An angle-dependent inverse-square term in three dimensions

(a) In polar coordinates in three dimensions, let K = −∇² − 1/r + V(θ)/r² with V = 1 − cos θ + 4 cos²θ (ħ²/2m = 1). Decide whether K is bounded below on states with L_z = 1, and if so enclose its lowest energy E₀ there.
(b) As in (a), with V = 1 − cos θ + 16 cos²θ.

Bounds are rounded outwards (lower ones down, upper ones up). Gaps and percentages come from the rounded numbers as printed.

(a) Let Λ be the lowest level with L_z = 1 of the angular operator H = L² + V. The radial problem has Λ/r², so by Hardy's inequality K is bounded below in this sector if Λ > −1/4, and not if Λ < −1/4. Writing ψ = f(θ) sin θ e^(iϕ) turns H into −Δ + V on f, where Δf = f″ + 3f′ cot θ, with weight sin³θ, and V gains the constant 2. With c = cos θ ∈ [−1, 1] and the constant 2 included, V = 4c² − c + 3.

For real W(θ), integrating ‖f′ + Wf‖² by parts gives H = A†A + U, with A = d/dθ + W and U = V + div W − W², where div W = W′ + 3W cot θ. As A†A ≥ 0, Λ ≥ inf U, and a number lies under U if the difference can be written with no negative term. With W = (bc + a) sin θ, U = b²c⁴ + 2abc³ + (a² − b² + 5b + 4)c² + (−2ab + 4a − 1)c − a² − b + 3, and inf U is largest near a = 0.191 and b = −0.725. For W = (19/100 − 18c/25) sin θ,
  div W = −18c²/5 + 19c/25 + 18/25 and W² = −324c⁴/625 + 171c³/625 + 4823c²/10000 − 171c/625 + 361/10000
  U = 324c⁴/625 − 171c³/625 − 823c²/10000 + 21c/625 + 36839/10000
  U − 147/40 = (324/625)(c² − 19c/72 − 1/8)² + 7c²/625 + (1/1250 − 3c/5000) ≥ 0
so Λ ≥ 147/40 = 3.675.

Take f = 1 + c/6 − c²/3, so that f′ = (2c/3 − 1/6) sin θ. Averaging over the normalized measure, ⟨cⁿ⁺²⟩/⟨cⁿ⟩ = (n + 1)/(n + 5) and odd moments vanish, so ⟨c²⟩ = 1/5, ⟨c⁴⟩ = 3/35 and ⟨c⁶⟩ = 1/21. Then
  norm = ⟨c⁴/9 − c³/9 − 23c²/36 + c/3 + 1⟩ = 1/105 − 23/180 + 1 = 1111/1260
  kinetic = ⟨−4c⁴/9 + 2c³/9 + 5c²/12 − 2c/9 + 1/36⟩ = −4/105 + 1/12 + 1/36 = 23/315
  potential = ⟨4c⁶/9 − 5c⁵/9 − 19c⁴/9 + 59c³/36 + 7c²/4 + 3⟩ = 4/189 − 19/105 + 7/20 + 3 = 12059/3780
and Λ ≤ (23/315 + 12059/3780)/(1111/1260) = 12335/3333 < 3.700871.

So K is bounded below in this sector. Its Friedrichs extension has E₀ = −1/(1 + 2√(Λ + 1/4))², which increases with Λ: E₀ ≥ −1/(1 + 2√(157/40))² > −0.040610 and E₀ ≤ −1/(1 + 2√(52673/13332))² < −0.040397.

So −0.040610 ≤ E₀ ≤ −0.040397, a gap of 0.53% of the binding energy. Numerically (uncertified) E₀ ≈ −0.0404050. On the same scale the lower bound misses it by 0.51%, and the upper by 0.020%.

(b) With c = cos θ ∈ [−1, 1] and the constant 2 included, V = 16c² − c + 3.

With W = (bc + a) sin θ, U = b²c⁴ + 2abc³ + (a² − b² + 5b + 16)c² + (−2ab + 4a − 1)c − a² − b + 3, and inf U is largest near a = 0.122 and b = −2.34. For W = (1/8 − 23c/10) sin θ,
  div W = −23c²/2 + c/2 + 23/10 and W² = −529c⁴/100 + 23c³/40 + 8439c²/1600 − 23c/40 + 1/64
  U = 529c⁴/100 − 23c³/40 − 1239c²/1600 + 3c/40 + 1691/320
  U − 209/40 = (c + 1/4)²[(529/100)(c − 7/23)² + 3/200] + (19c/800 + 89/3200) ≥ 0
so Λ ≥ 209/40 = 5.225.

Take f = 1 + c/10 − 4c²/5, so that f′ = (8c/5 − 1/10) sin θ. Averaging over the normalized measure, ⟨cⁿ⁺²⟩/⟨cⁿ⟩ = (n + 1)/(n + 5) and odd moments vanish, so ⟨c²⟩ = 1/5, ⟨c⁴⟩ = 3/35 and ⟨c⁶⟩ = 1/21. Then
  norm = ⟨16c⁴/25 − 4c³/25 − 159c²/100 + c/5 + 1⟩ = 48/875 − 159/500 + 1 = 2579/3500
  kinetic = ⟨−64c⁴/25 + 8c³/25 + 51c²/20 − 8c/25 + 1/100⟩ = −192/875 + 51/100 + 1/100 = 263/875
  potential = ⟨256c⁶/25 − 16c⁵/5 − 584c⁴/25 + 431c³/100 + 1103c²/100 − 2c/5 + 3⟩ = 256/525 − 1752/875 + 1103/500 + 3 = 5537/1500
and Λ ≤ (263/875 + 5537/1500)/(2579/3500) = 41915/7737 < 5.41748.

So K is bounded below in this sector. Its Friedrichs extension has E₀ = −1/(1 + 2√(Λ + 1/4))², which increases with Λ: E₀ ≥ −1/(1 + 2√(219/40))² > −0.03100 and E₀ ≤ −1/(1 + 2√(175397/30948))² < −0.03012.

So −0.03100 ≤ E₀ ≤ −0.03012, a gap of 2.9% of the binding energy. Numerically (uncertified) E₀ ≈ −0.030274. On the same scale the lower bound misses it by 2.4%, and the upper by 0.51%.